Umbrella motion of the fluorosilyl radical

Let x measure the pyramidal distortion at Si in the fluorosilyl radical (SMILES F[SiH2]), as mass-weighted distance from planarity along a relaxed path, in units of 1.1 √u Å. In cm⁻¹, on the whole line,

H = −13.9 d²/dx² + V, V = −12530x² + 8084x⁴.

V was fitted to B3LYP/def2-TZVPP energies for |x| ≤ 1.0 (rms error 200 cm⁻¹); the rounded numbers define H. Bound the lowest even and odd levels, E₀ and E₁, and their difference δ. All claims are about this model, not about experiment.

Bounds, including derived ones and any figure marked "at most", are rounded outwards (lower ones down, upper ones up). Ratios and the percentage come from the printed numbers.

V has minima of −4855.3 at x = ±0.880, with harmonic quantum 1180. A tangent to V as a function of x² is an oscillator that lies under it:

V ≈ −4859.8 + 5.8588x² + 8084(x² − 0.77535)².

Dropping the last term gives E₀ ≥ −4851, from −4859.8 + √(13.9·5.8588). That falls short of the best upper bound below by 99% of the zero-point energy, 580.9. The tangent at x² = 0.778 gives E₁ ≥ −4816, from −4893.1 + 3√(13.9·48.704).

Bazley and Fox keep part of what was dropped: R² ≥ RPR for any projector P. For that take

V = −18189 + 11722x² + 8084(x² − 1.5)².

Its oscillator has states |n⟩ at −18189 + 403.653(2n + 1), and R = x² − 1.5 has ⟨n|R|n⟩ = 0.01722(2n + 1) − 1.5 and ⟨n + 2|R|n⟩ = 0.01722√((n + 1)(n + 2)). The rest of V is 8084R². With P on the first N states of a given parity, only finitely many levels move. For N = 1, R|0⟩ = −1.483|0⟩ + 0.02435|2⟩, so the even block is

[−12, −292; −292, −16166],

with lowest eigenvalue at least −16172; the first unmoved even level is −14560. The smaller of the two bounds E₀, and is still below the tangent bound. Upper ends in the table are Ritz values in the same N + 1 states.

The width, and δ, are taken from the bounds on E₀ and E₁ before rounding.

N | E₀ | width of E₀ | δ | time
1 | [−16172, −561] | 16000 | ≤ 16000 | 10 ms
5 | [−9749, −3450] | 6300 | ≤ 6100 | 100 ms
10 | [−4277.0, −4274.2] | 2.7 | ≤ 2.7 | 20 ms
15 | [−4274.399657, −4274.399591] | 6.5×10⁻⁵ | ≤ 7.0×10⁻⁵ | 30 ms
20 | [−4274.399604, −4274.399603] | 1.0×10⁻⁸ | [4.318×10⁻⁶, 4.338×10⁻⁶] | 30 ms
25 | [−4274.399604, −4274.399603] | 9.7×10⁻¹³ | [4.32732×10⁻⁶, 4.32733×10⁻⁶] | 40 ms

The two brackets separate at N = 20. At N = 10 the lower bound on E₀ is off by at most 2.7 and the upper one by at most 0.20. The last row also gives E₂ in [−3152.6588, −3152.6587] and E₃ in [−3152.6579, −3152.6578]. Since E₀ < V(0) = 0, the ground state of the fluorosilyl radical dips at planarity; the higher eigenvalues of the last row's matrices show that exactly 10 levels lie below the barrier. The splitting is 129.72 to 129.74 kHz. The semiclassical estimate 1180·exp(−18.284)/√(eπ) = 4.63×10⁻⁶, with the barrier integral at the harmonic level, is 1.07 times δ.

With the same V and other masses, and R chosen afresh for each:

change | kinetic coefficient | N | E₀ | δ | lower end/4.32732×10⁻⁶
D for H throughout | 7.88 | 30 | [−4416.15, −4416.14] | [2.8418×10⁻⁹, 2.8419×10⁻⁹] | 0.000657
T for H throughout | 5.88 | 40 | [−4475.32, −4475.31] | [2.6866×10⁻¹¹, 2.6867×10⁻¹¹] | 6.21×10⁻⁶

Gaps and ratios use the printed bounds unless stated. Intermediate decimals and uncertified values are each rounded from full precision. The final bounds are the row N = 25, and the worked block is the row N = 1.